A spin-6 Bose gas with collision energies 0, 3, 1, 5, 6, 3, 6: bounds for all particle numbers

N bosons of spin f = 6 share one spatial mode, so each has 13 states. With n_F the number of pairs of total spin F = 0, 2, 4, 6, 8, 10, 12,
H = 3 n₂ + n₄ + 5 n₆ + 6 n₈ + 3 n₁₀ + 6 n₁₂.
Bound the ground-state energy E_N for every N, and the energy per pair e = lim 2E_N/N².

Bounds are rounded outwards (lower ones down, upper ones up), and the certificate's constant and x_F terms down. Gaps and percentages come from the printed numbers, and pair fractions are rounded to sum to 1.

The energy per pair is linear in the fractions x_F of pairs with each F, and any condensate bounds it from above. In one Zeeman state the x_F are squared Clebsch–Gordan coefficients, and the energies are about 6 for |6⟩, 4.565 for |5⟩, 5.245 for |4⟩, 5.140 for |3⟩, 4.317 for |2⟩, 4.363 for |1⟩ and 4.121 for |0⟩. The lowest has x = (1/13, 14/143, 252/2431, 400/3553, 350/2717, 15876/96577, 30492/96577). Among all superpositions of two Zeeman states, the following have the two lowest interior minima. The state √p |4⟩ + √(1 − p) |−1⟩ has at most (2292/437) p² + 4.3631 (1 − p)² + 5.9812 p(1 − p), which is at most 3.844 at p = 0.378. The state √p |6⟩ + √(1 − p) |−5⟩ has at most 6 p² + (105/23) (1 − p)² + 5.2629 p(1 − p), which is at most 3.860 at p = 0.365. Varying all 13 amplitudes gives e ≤ 3.712, with x ≈ (0.0003, 0.0409, 0.2473, 0.0498, 0.1554, 0.2925, 0.2138).

For k = 1, …, 12, the rank-k multipole's square, N + 2 Σ R_k(F) n_F with the 6j symbol R_k(F) = 13{6 6 F; 6 6 k}, isn't negative. So G_k = Σ R_k(F) x_F ≥ −1/(N − 1), which tends to 0. Minimizing over the x_F under such conditions bounds e from below. Start from e ≥ 0 at x₀ = 1, and each time impose the violated one that gains most. Only the closest runners-up are named, and bounds come from the unrounded minima.
1. G₁ = (−42 x₀ − 39 x₂ − 32 x₄ − 21 x₆ − 6 x₈ + 13 x₁₀ + 36 x₁₂)/42 is −1 there. Imposing G₁ ≥ 0 gives e ≥ 2.290, at x₀ = 13/55 and x₁₀ = 42/55. In its place, G₉ (which was −1.0) would give 1.827, G₇ (which was −1.0) would give 1.316 and G₃ (which was −1.0) would give 0.941.
2. G₃ = (−308 x₀ − 184 x₂ + 19 x₄ + 140 x₆ + 58 x₈ − 132 x₁₀ + 121 x₁₂)/308 is −31/55 there. Imposing G₃ ≥ 0 gives e ≥ 2.951, at x₄ ≈ 0.426, x₁₀ ≈ 0.306 and x₁₂ ≈ 0.268. In its place, G₉ (which was −0.21) would give 2.610, G₁₁ (which was −0.24) would give 2.373 and G₂ (which was −0.036) would give 2.331.
3. G₉ = (−9044 x₀ + 4522 x₂ − 3192 x₄ + 1505 x₆ + 2762 x₈ + 349 x₁₀ + 4 x₁₂)/9044 is −0.138 there. Imposing G₉ ≥ 0 gives e ≥ 3.611, at x₄ ≈ 0.168, x₆ ≈ 0.257, x₁₀ ≈ 0.430 and x₁₂ ≈ 0.145. In its place, G₄ (which was −0.11) would give 3.068.
4. G₄ = (47124 x₀ + 17136 x₂ − 17297 x₄ − 12600 x₆ + 16542 x₈ − 1584 x₁₀ + 9801 x₁₂)/47124 is −0.115 there. Imposing G₄ ≥ 0 gives e ≥ 3.623, at x₂ ≈ 0.1347, x₄ ≈ 0.2480, x₆ ≈ 0.0692, x₁₀ ≈ 0.2211 and x₁₂ ≈ 0.3270. In its place, G₂ (which was −0.036) would give 3.612.
5. G₁₀ = (624036 x₀ − 222870 x₂ − 20976 x₄ + 254541 x₆ + 77694 x₈ + 4981 x₁₀ + 36 x₁₂)/624036 is −0.0264 there. Imposing G₁₀ ≥ 0 gives e ≥ 3.665, at x₀ ≈ 0.008, x₂ ≈ 0.121, x₄ ≈ 0.223, x₆ ≈ 0.100, x₁₀ ≈ 0.237 and x₁₂ ≈ 0.311.
All 12 now hold. As Σ x_F = 1,
3 x₂ + x₄ + 5 x₆ + 6 x₈ + 3 x₁₀ + 6 x₁₂ ≥ 3.6648 + 1.098 G₁ + 2.543 G₃ + 3.508 G₉ + 1.891 G₄ + 1.593 G₁₀ + 0.0797 x₈,
so for every N, 3.6648 N(N − 1) − 10.633 N ≤ 2E_N ≤ 3.712 N(N − 1). This certificate is rounded. The unrounded one, which isn't printed, proves the stronger 3.665.

Unrounded, the best condensate has, for k ≤ 8, G₁ ≈ 0, G₂ ≈ 0.071, G₃ ≈ 0.0010, G₄ ≈ 0.00027, G₅ ≈ 0.19, G₆ ≈ 0.022, G₇ ≈ 0.089, G₈ ≈ 0.15. With its energy rounded up to 3.712, the excess of 0.0472 over 3.6648 comes from the certificate's terms (multiplier times value in the unrounded state), led by 1.593·0.0193 for G₁₀ (65%), 0.0797·0.155 for x₈ (26%) and 2.543·0.00104 for G₃ (6%). The other 3% is rounding and smaller terms.

Any q of the bosons have at least the q-particle ground energy, so that energy per pair also bounds e. It can be taken for the plain H, or after subtracting the best multiples of the G_k.
q | levels | e ≥, plain | e ≥, with G_k | gap | time
2 | 7 | 0.000 | 3.665 | 6.5% | 2 ms
3 | 25 | 2.027 | 3.665 | 6.5% | 0.2 s
4 | 86 | 2.619 | 3.665 | 6.5% | 0.6 s
6 | 676 | 3.008 | 3.665 | 6.5% | 3 s
Gaps are shares of 404/91 − 3.712, the gain over the mean pair energy. So 3.665 ≤ e ≤ 3.712, with the lower bound from the unrounded certificate. With the energy capped at that upper bound, the linear program proves that the optimal condensate has x₀ ≤ 0.017 and a spin per boson, √(42 G₁), of at most 1.34.

At finite N, the bounds on E_N are:
N | ≥ (same certificate) | ≥ (linear program at this N) | ≤ (diagonalization) | ≤ (condensate)
4 | 0.7 | 10.2 | 15.8 | 22.3
5 | 10.0 | 19.1 | 27.0 | 37.2
6 | 23.0 | 30.7 | 45.2 | 55.7
8 | 60.0 | 66.2 | 89.3 | 104.0
9 | 84.0 | 90.3 | 117.0 | 133.7